Two-electron density-matrix bounds for TiCl₄, (10e, 10o)

The model geometry is Td, with these bond lengths in Å: each Ti–Cl 2.17. H is the Coulomb Hamiltonian of 10 electrons in the 10 natural orbitals of a ¹A₁ CASSCF/def2-SVP solution, with 40 inner orbitals (17 a₁, 3 a₂, 10 b₁, 10 b₂) kept full. This finite model is defined by its integrals in double precision, and its lower bounds say nothing about the continuum.

Orbitals (C2v labels; main atomic weights):
1 (a₁), 2 (a₂): π(Ti–Cl); Cl 3p 84%, Ti 3d 16%
3 (a₁): σ(Ti–Cl); Cl 3p 76%, Ti 3d 24%
4 (b₁): σ(Ti–Cl1, Ti–Cl2); Cl1/Cl2 3p 65%, Ti 3d 24%
5 (b₂): σ(Ti–Cl3, Ti–Cl4); Cl3/Cl4 3p 65%, Ti 3d 24%
6 (a₁): σ*(Ti–Cl); Ti 3d 71%, Cl 3p 23%
7 (b₁): σ*(Ti–Cl1, Ti–Cl2); Ti 3d 71%, Cl1/Cl2 3p 19%
8 (b₂): σ*(Ti–Cl3, Ti–Cl4); Ti 3d 71%, Cl3/Cl4 3p 19%
9 (a₁), 10 (a₂): π*(Ti–Cl); Ti 3d 83%, Cl 3p 16%

The determinant Φ with occupations |2222200000⟩ lies at −2685.9445 hartree. E is H's lowest singlet eigenvalue, in millihartree (mEh) from there, and −E will be called the correlation energy. How closely does each positivity condition bound E, and what does it forbid?

Energy bounds are rounded outwards (lower ones down, upper ones up). The gaps and percentages that follow come from the printed numbers, and are rounded down where marked ≥.

⟨H⟩ is linear in the one- and two-electron density matrices (the moments), so its minimum under conditions that every state obeys is a lower bound, here certified in interval arithmetic. The minimizing moments are called the optimum. With annihilators a, occupations n = a†a and their total N, ⟨B†B⟩ ≥ 0 for any linear combination B of monomials aa (D), a†a† (Q) or a†a (G). For aaa (T1) or a†aa (T2), the three-electron terms cancel in ⟨B†B + BB†⟩ ≥ 0. The moments are spin-invariant, and obey the sum rules ⟨X(N − 10)⟩ = ⟨XS_z⟩ = 0 for X = 1 or a†a. So the 10 electrons form 15 singlet and 30 triplet pairs, as do the 10 holes. The 722 distinct moments fill blocks of these sizes.
operators | A₁ | A₂ | B₁ | B₂
D, Q, spin 0 | 19 | 12 | 12 | 12
D, Q, spin 1 | 9 | 12 | 12 | 12
G, spin 0 | 28 | 24 | 24 | 24
G, spin 1 | 28 | 24 | 24 | 24
T1, spin 1/2 | 84 | 82 | 82 | 82
T1, spin 3/2 | 24 | 32 | 32 | 32
T2, spin 1/2 | 256 | 248 | 248 | 248
T2, spin 3/2 | 108 | 114 | 114 | 114

H couples Φ by V = 113 mEh to a function with occupations |2211211000⟩ that lies Δ = 1019 above it, so those two alone reach about Δ/2 − √(V² + Δ²/4) = −12. Full CI (4,956 ¹A₁ functions) gives a state Ψ with the leading weights |2222200000⟩ 0.920, |2211211000⟩ 0.0068, |2212110100⟩ 0.0068, |2112210001⟩ 0.0057, |1221201010⟩ 0.0053, |1222100110⟩ 0.0053 and occupations 1.974, 1.974, 1.961, 1.961, 1.961, 0.038, 0.038, 0.038, 0.027, 0.027. Ψ proves E ≤ −90.432 and is numerically exact, so a lower bound's gap to that is its own slack. Among cheaper upper bounds, CISD (99 functions) gives −73.2, CISDT (527 functions) gives −87.9 and CISDTQ (1,699 functions) gives −88.43.

In the ladder, Pauli caps each spin orbital at one electron. An eigenvalue is the least value of a condition's mean square over B with coefficients of norm 1, and the last column has those below −10⁻⁵ of the next two conditions, at each optimum.
conditions | E ≥ | gap | gap over −E | seconds | eigenvalues
D | −1984 | 1893.568 | 2094% | 0.2 | Q −1.8, G −6.7
D+Pauli | −1818 | 1727.568 | 1910% | 0.3 | Q −1.0, G −5.1
DQ | −918 | 827.568 | 915% | 0.3 | G −3.1, T1 −0.36
DG | −95.51 | 5.078 | 5.6% | 0.6 | Q −0.018, T1 −0.013
DQG | −94.25 | 3.818 | 4.2% | 0.7 | T1 −0.00098, T2 −0.0018
DQG+T1 | −93.44 | 3.008 | 3.3% | 1.9 | T2 −0.00076
DQG+T2 | −91.141 | 0.709 | 0.78% | 14 | –
DQG+T1+T2 | −91.141 | 0.709 | 0.78% | 15 | –

D alone lets orbital 4 [σ(Ti–Cl1, Ti–Cl2)] hold 2.80 electrons, and Pauli closes 8.8% of the D gap.

The D+Pauli optimum violates Q, for example on orbitals 3 [σ(Ti–Cl)] and 5 [σ(Ti–Cl3, Ti–Cl4)]. Take B₁ = a†₃↑a†₃↓ and B₂ = a†₅↑a†₅↓.
rounded mean of | Ψ | D+Pauli
B₁†B₁ = (1−n₃↑)(1−n₃↓) = 1 − n₃↑ − n₃↓ + n₃↑n₃↓ | 0.005 | 1.899
B₂†B₂ = (1−n₅↑)(1−n₅↓) = 1 − n₅↑ − n₅↓ + n₅↑n₅↓ | 0.006 | −0.275
B₁†B₂ = a₃↓a₃↑a†₅↑a†₅↓ = a†₅↑a†₅↓a₃↓a₃↑ | 0.002 | −1.449
The last column's −0.275 for B₂ is already impossible, and the cross term makes it worse. For B = B₁ + 2B₂, ⟨B†B⟩ = 1.899 − 4×0.275 − 4×1.449 = −4.997, against 0.037 in Ψ. In all, Q closes 52% of the D+Pauli gap. Imposing this 2×2 block alone gives E ≥ −1752, or 7.3% of the gain from Q. All of Q on these 2 orbitals gives E ≥ −1697, or 13% of that gain.

The DQ optimum violates G, for example on orbitals 3 [σ(Ti–Cl)], 4 [σ(Ti–Cl1, Ti–Cl2)], 5 [σ(Ti–Cl3, Ti–Cl4)], 6 [σ*(Ti–Cl)], 7 [σ*(Ti–Cl1, Ti–Cl2)] and 8 [σ*(Ti–Cl3, Ti–Cl4)]. Take B₁ = a†₆↓a₃↓, B₂ = a†₈↑a₅↑, B₃ = a†₃↑a₆↑ and B₄ = a†₄↓a₇↓.
rounded mean of | Ψ | DQ
B₁†B₁ = n₃↓(1−n₆↓) = n₃↓ − n₃↓n₆↓ | 0.979 | 0.773
B₂†B₂ = n₅↑(1−n₈↑) = n₅↑ − n₅↑n₈↑ | 0.980 | 0.773
B₃†B₃ = (1−n₃↑)n₆↑ = n₆↑ − n₃↑n₆↑ | 0.018 | 0.227
B₄†B₄ = (1−n₄↓)n₇↓ = n₇↓ − n₄↓n₇↓ | 0.018 | 0.227
B₁†B₂ = a†₃↓a₆↓a†₈↑a₅↑ = −a†₃↓a†₈↑a₆↓a₅↑ | −0.013 | −0.017
B₁†B₃ = a†₃↓a₆↓a†₃↑a₆↑ = a†₃↑a†₃↓a₆↓a₆↑ | −0.057 | −0.286
B₁†B₄ = a†₃↓a₆↓a†₄↓a₇↓ = a†₃↓a†₄↓a₇↓a₆↓ | 0.032 | 0.332
B₂†B₃ = a†₅↑a₈↑a†₃↑a₆↑ = a†₃↑a†₅↑a₈↑a₆↑ | 0.032 | 0.332
B₂†B₄ = a†₅↑a₈↑a†₄↓a₇↓ = a†₄↓a†₅↑a₈↑a₇↓ | −0.039 | −0.318
B₃†B₄ = a†₆↑a₃↑a†₄↓a₇↓ = −a†₄↓a†₆↑a₇↓a₃↑ | −0.013 | −0.017
For B = B₁ − B₂ + B₃ − B₄, the last column gives ⟨B†B⟩ = 0.773 + 0.773 + 0.227 + 0.227 + 2×0.017 − 2×0.286 − 2×0.332 − 2×0.332 − 2×0.318 + 2×0.017 = −0.468, against 1.727 in Ψ. In all, G closes 99.5% of the DQ gap. Imposing this 4×4 block alone gives E ≥ −908, or 1.2% of the gain from G. All of G on these 6 orbitals gives E ≥ −664, or 31% of that gain.

The DG optimum violates Q, for example on orbitals 3 [σ(Ti–Cl)] and 6 [σ*(Ti–Cl)]. Take B₁ = a†₆↑a†₆↓ and B₂ = a†₃↑a†₃↓.
rounded mean of | Ψ | DG
B₁†B₁ = (1−n₆↑)(1−n₆↓) = 1 − n₆↑ − n₆↓ + n₆↑n₆↓ | 0.9663 | 0.9651
B₂†B₂ = (1−n₃↑)(1−n₃↓) = 1 − n₃↑ − n₃↓ + n₃↑n₃↓ | 0.0048 | 0.0033
B₁†B₂ = a₆↓a₆↑a†₃↑a†₃↓ = a†₃↑a†₃↓a₆↓a₆↑ | −0.0571 | −0.0689
In the last column the cross term's size exceeds the Cauchy–Schwarz limit √(0.9651×0.0033) = 0.0564. For B = B₁ + 11B₂, ⟨B†B⟩ = 0.9651 + 121×0.0033 − 22×0.0689 = −0.1514, against 0.2909 in Ψ. In all, Q closes 25% of the DG gap. Imposing this 2×2 block alone gives E ≥ −95.49, or 1.6% of the gain from Q. All of Q on these 2 orbitals gives E ≥ −95.45, or 4.8% of that gain.

The DQG optimum violates T1, for example on orbitals 1 [π(Ti–Cl)], 3 [σ(Ti–Cl)] and 9 [π*(Ti–Cl)]. For B = a₉↑a₃↑a₁↑ (braces are anticommutators), {B†, B} = n₁↑n₃↑n₉↑ + (1−n₁↑)(1−n₃↑)(1−n₉↑) = 1 − n₁↑ − n₃↑ − n₉↑ + n₁↑n₃↑ + n₁↑n₉↑ + n₃↑n₉↑ has the mean 0.0003 in Ψ, but −0.0006 in that optimum. In all, T1 closes 21% of the DQG gap. Imposing this inequality alone gains next to nothing. All of T1 on these 3 orbitals gains next to nothing.

The DQG optimum violates T2, for example on orbitals 1, 2 [π(Ti–Cl)], 3 [σ(Ti–Cl)] and 9, 10 [π*(Ti–Cl)]. Take B₁ = a†₁₀↑a₉↑a₃↑ and B₂ = a†₂↑a₃↑a₁↑.
rounded mean of | Ψ | DQG
{B₁†, B₁} = n₃↑n₉↑(1−n₁₀↑) + (1−n₃↑)(1−n₉↑)n₁₀↑ = n₁₀↑ + n₃↑n₉↑ − n₃↑n₁₀↑ − n₉↑n₁₀↑ | 0.01255 | 0.01404
{B₂†, B₂} = n₁↑(1−n₂↑)n₃↑ + (1−n₁↑)n₂↑(1−n₃↑) | 0.01132 | 0.01121
{B₁†, B₂} = −[n₃↑ + (1−n₃↑)]a†₂↑a†₉↑a₁₀↑a₁↑ = −a†₂↑a†₉↑a₁₀↑a₁↑ | −0.01131 | −0.01275
In the last column the cross term's size exceeds the Cauchy–Schwarz limit √(0.01404×0.01121) = 0.01255. For B = B₁ + B₂, ⟨B†B + BB†⟩ = 0.01404 + 0.01121 − 2×0.01275 = −0.00025, against 0.00125 in Ψ. In all, T2 closes 81% of the DQG gap. Imposing this 2×2 block alone gains next to nothing. All of T2 on these 5 orbitals gains next to nothing.

T2 closes 76% of the DQG+T1 gap. Its eigenvalue −0.00076 at that optimum belongs to B = 0.41 n₇↑a₄↑ + 0.25 n₆↑a₄↑ + 0.22 n₇↓a₄↑ + 0.22 n₁₀↑a₄↑ + 0.18 a†₇↓a₇↑a₄↓ + …

The optima's moments, here and above, are uncertified. In this selection, n with no arrow counts both spins, and S is an orbital's spin.
rounded mean of | Ψ | DQG+T1+T2 | DQG+T1 | DQG | DQ
n₁, n₂ | 1.974 | 1.973 | 1.971 | 1.971 | 1.482
n₃, n₄, n₅ | 1.961 | 1.960 | 1.958 | 1.957 | 1.546
n₆, n₇, n₈ | 0.038 | 0.040 | 0.042 | 0.042 | 0.454
n₉, n₁₀ | 0.027 | 0.027 | 0.029 | 0.029 | 0.518
a†₇↑a†₇↓a₄↓a₄↑ | −0.064 | −0.065 | −0.070 | −0.072 | −0.266
a†₆↑a†₆↓a₃↓a₃↑ | −0.057 | −0.058 | −0.061 | −0.059 | −0.286
a†₉↑a†₉↓a₁↓a₁↑ | −0.037 | −0.038 | −0.042 | −0.041 | −0.242
S₃·S₆ | −0.019 | −0.019 | −0.020 | −0.020 | −0.097
S₄·S₇ | −0.018 | −0.019 | −0.020 | −0.019 | −0.092

So −91.141 ≤ E ≤ −90.432. CISD provably holds at least 73.2/94.25 ≥ 77.6% of the correlation energy by DQG, and 73.2/91.141 ≥ 80.3% by DQG+T1+T2.